A moment hierarchy for spins 1 on an elongated square gyrobicupola

All 24 sites have spin s = 1. H = Σ J Sᵢ·Sⱼ over 48 bonds:
J = 4 on 1–2, 3–4, 5–6, 7–8, 9–16, 10–11, 12–13, 14–15
J = 1 on 1–8, 1–9, 1–17, 2–3, 2–10, 2–17, 3–11, 3–18, 4–5, 4–12, 4–18, 5–13, 5–19, 6–7, 6–14, 6–19, 7–15, 7–20, 8–16, 8–20, 9–10, 9–24, 10–21, 11–12, 11–21, 12–22, 13–14, 13–22, 14–23, 15–16, 15–23, 16–24, 17–18, 17–20, 18–19, 19–20, 21–22, 21–24, 22–23, 23–24
It has 2.8×10¹¹ states and 16 site symmetries. Enclose its ground-state energy E₀.

Bounds are rounded outwards (lower ones down, upper ones up). Gaps and percentages come from the printed bounds.

Luttinger–Tisza. As a matrix, J + diag(μ) ⪰ 0 for μ = 6.01 on {1…16} and 2.24 on {17…24}. Then H + ½Σ μSᵢ² is a sum of squares, and E₀ ≥ −½Σ μ s(s+1) = −½(16×6.01×2 + 8×2.24×2) ≥ −114.080. With s² instead, unentangled states have ⟨H⟩ ≥ −57.040.

Or split H into solvable pieces and their symmetry images, and add up the minima. S(A) sums the spins on the sites A:
  0.5 S₁·S(2,8,9) ≥ −0.5×1×(3 + 1) = −2 [16 images]
  S(17,19)·S(18,20) ≥ −2×(2 + 1) = −6; likewise S(21,23)·S(22,24)
  0.5 S(1,2,17)² ≥ 0 [8 images]
  2 S₁·S₂ ≥ −2×1×(1 + 1) = −4; likewise S₃·S₄, S₅·S₆, S₇·S₈, S₉·S₁₆, S₁₀·S₁₁, S₁₂·S₁₃ and S₁₄·S₁₅
Pairs in several pieces get their full J: 2 + 1 + 2×0.5 = 4 on 1–2; 2×0.5 = 1 on 1–8, 1–9 (and pairs equivalent by symmetry). Subtract the squares' s(s+1) terms, 12×2 = 24. So E₀ ≥ −16×2 − 2×6 − 8×4 − 24 = −100. Luttinger–Tisza's optimum would make S(17,19)·S(18,20) ≈ −8.0, below its minimum.

Singlets on 1–2, 3–4, 5–6, 7–8, 9–16, 10–11, 12–13, 14–15, 17–18, 19–20, 21–24, 22–23 give E₀ ≤ −8×8 − 4×2 = −72.

Matrix-product states of spin 0 keeping 10, 30, 100 and 300 multiplets (35 s) certify E₀ ≤ −79.097, −80.382, −80.517 and −80.521. From below, minimize ⟨H⟩ over moments that obey ⟨O†O⟩ ≥ 0 for O in a growing span of operators, and two commutator conditions that any ground state meets. Quadratics are Sᵢ·Sⱼ, Sᵢ×Sⱼ and the symmetric traceless tensors SᵢᵃSⱼᵇ (also with i = j). Gaps are relative to the best trial energy, −80.521:
  the identity and the 24 spins, which is Luttinger–Tisza with the best μ (24 moments, <0.1 s): E₀ ≥ −113.847, gap 41%
  + quadratics on the 48 bonds (349 moments, 0.3 s): E₀ ≥ −82.957, gap 3.0%
  + quadratics on 132 pairs within distance 2 (1494 moments, 5 s): E₀ ≥ −82.049, gap 1.9%
  + quadratics on all 276 pairs (2532 moments, 39 s): E₀ ≥ −81.784, gap 1.6%
  + ⟨[H, Sᵢ·Sⱼ×Sₖ]⟩ = 0 (2532 moments, 23 s): E₀ ≥ −81.632, gap 1.4%
  + ⟨[O†, [H, O]]⟩ ≥ 0 (2532 moments, 93 s): E₀ ≥ −81.466, gap 1.2%
So −3.3945 ≤ E₀/24 ≤ −3.3550. Entanglement gains at least −57.04 + 80.521 = 23.481, and the enclosure's width, 0.945, is 4.0% of that.

The quadratics gain 32.063 in reaching −81.784. That bound falls to −83.340 (5% of the gain lost) without Sᵢ·Sⱼ, falls to −93.246 (36% of the gain lost) without Sᵢ×Sⱼ and falls to −81.817 (under 1% of the gain lost) without the tensors.

Uncertified mean ⟨Sᵢ·Sⱼ⟩ in the last relaxation (trial state in brackets), for 104 of the 276 pairs:
  distance 1: −1.771 (−1.773) on 8 pairs like 1–2, −0.706 (−0.674) on 8 pairs like 1–8, −0.729 (−0.702) on 8 pairs like 1–9, −0.095 (−0.054) on 16 pairs like 1–17, −1.474 (−1.490) on 8 pairs like 17–18
  distance 2: 0.581 (0.567) on 16 pairs like 1–3, 0.619 (0.598) on 16 pairs like 1–10
  distance 3: −0.571 (−0.561) on 8 pairs like 1–4
  distance 4: 0.438 (0.431) on 8 pairs like 1–5
  distance 5: −0.441 (−0.438) on 8 pairs like 1–13
The pieces' gap of 24% arises as the trial state's unrounded correlations give 0.5 S₁·S(2,8,9) ≈ −1.57 against −2, S(17,19)·S(18,20) ≈ −5.96 against −6, 0.5 S(1,2,17)² ≈ 1.1 against 0 and 2 S₁·S₂ ≈ −3.55 against −4.

With ⟨H⟩ at most the trial energy, quadratics and commutators certify that in any ground state ⟨Sᵢ·Sⱼ⟩, averaged over the 16 pairs like 1–17, is in [−0.24, 0.001], which leaves its sign open. Likewise S(S+1) ≤ 4.9, so the total spin is at most 1.